A Delsarte–Yudin test of the 2-element subsets of 12 objects as a ground state of −ln r on S¹⁰

N = 66 classical particles lie on the unit sphere in ℝ¹¹, and r is the chord between two. The energy E sums −ln r over all 2145 pairs, and E₀ is its minimum. The candidate is the vectors in ℝ¹² with 2 entries 10 and 10 entries −2, normalized, in the hyperplane of zero sum.

Bounds are rounded outwards (lower ones down, upper ones up). Unlike other decimals, differences from a bound (also as percentages) use its printed value.

Each has squared length 240. Moving j of the positive entries, in C(2, j) C(10, j) ways, lowers the dot product by 144j, so the inner product of the unit vectors is 1 − (3/5)j.

With t = x·y = 1 − r²/2, a pair has f(t) = −½ ln(2 − 2t). The zonal polynomials of S¹⁰ are P₁ = t, P₂ = (11t² − 1)/10, P₃ = (13t³ − 3t)/10, P₄ = (65t⁴ − 26t² + 1)/40, … Decimals are calculated from unrounded values, and then rounded.
t | partners n | f | P₂ | P₃ | P₄
−1/5 | 45 | −0.437734 | −7/125 | 31/625 | 1/625
2/5 | 20 | −0.0911608 | 19/250 | −23/625 | −187/5000
So E/N = ½ Σ n f = −10.7606. The candidate's structure factors S_k = 1 + Σ n P_k are S₁ = 0, S₂ = 0, S₃ = 312/125, S₄ = 81/250, so it's a 2-design. Any configuration's S_k are sums of squares, and for h = Σ c_k P_k,
2E/N = 66c₀ − h(1) + Σ n (f − h) + Σ_(k≥1) c_k S_k.
A bound needs h ≤ f and c₁, c₂, … ≥ 0.

Interpolating f at its own −1/5, −1/5, 2/5, 2/5 gives Newton coefficients −0.437734, 0.416667, 0.26826, 0.263207, and h = −0.323495 + 0.553126 P₁ + 0.243873 P₂ + 0.202467 P₃. It proves E₀/N ≥ −11.014, and misses the candidate by (c₃S₃)/2 ≈ 0.253.

In an ideal 3-design, the 65 partners would have Σt = −1, Σt² = 5, Σt³ = −1. Gauss quadrature puts them at the roots of 27t² + 5t − 2, that is at −0.3801, 0.1949, with weights 23.77, 41.23. Let h touch f nearby. The divided differences of f at −2/5, −2/5, 1/5, 1/5 are
order 0: −0.51481, −0.51481, −0.235002, −0.235002
order 1: 0.357143, 0.466346, 0.625
order 2: 0.182006, 0.264423
order 3: 0.137361
Newton's products expand as
t + 2/5 = 2/5 + P₁
(t + 2/5)² = 69/275 + (4/5) P₁ + (10/11) P₂
(t + 2/5)²(t − 1/5) = 31/1375 + (3/13) P₁ + (6/11) P₂ + (10/13) P₃
So h = −0.323189 + 0.534446 P₁ + 0.240384 P₂ + 0.105662 P₃. The slack f − h = (t + 2/5)²(t − 1/5)² f⁽⁴⁾(ξ)/24 is nonnegative, like every derivative of f. Hence E₀/N ≥ (66c₀ − h(1))/2 ≈ (66 × (−0.323189) − 0.5573)/2, and
−10.944 ≤ E₀/N ≤ −10.760.

These bounds differ by 0.184, which is 53% of the 0.350 saved over random positions. Of the slack, 6.9% comes from t = −1/5, 21.1% from t = 2/5 and 72.0% from S₃. The candidate is not a ground state: numerical descent reaches a verified E/N ≤ −10.936, which is below the candidate's E/N by 0.175, or 95% of the gap. So −10.944 ≤ E₀/N ≤ −10.936.

Lower degrees give −11.52 (degree 1, contacts at −0.015) and −11.12 (degree 2, contacts at −1, 0.063).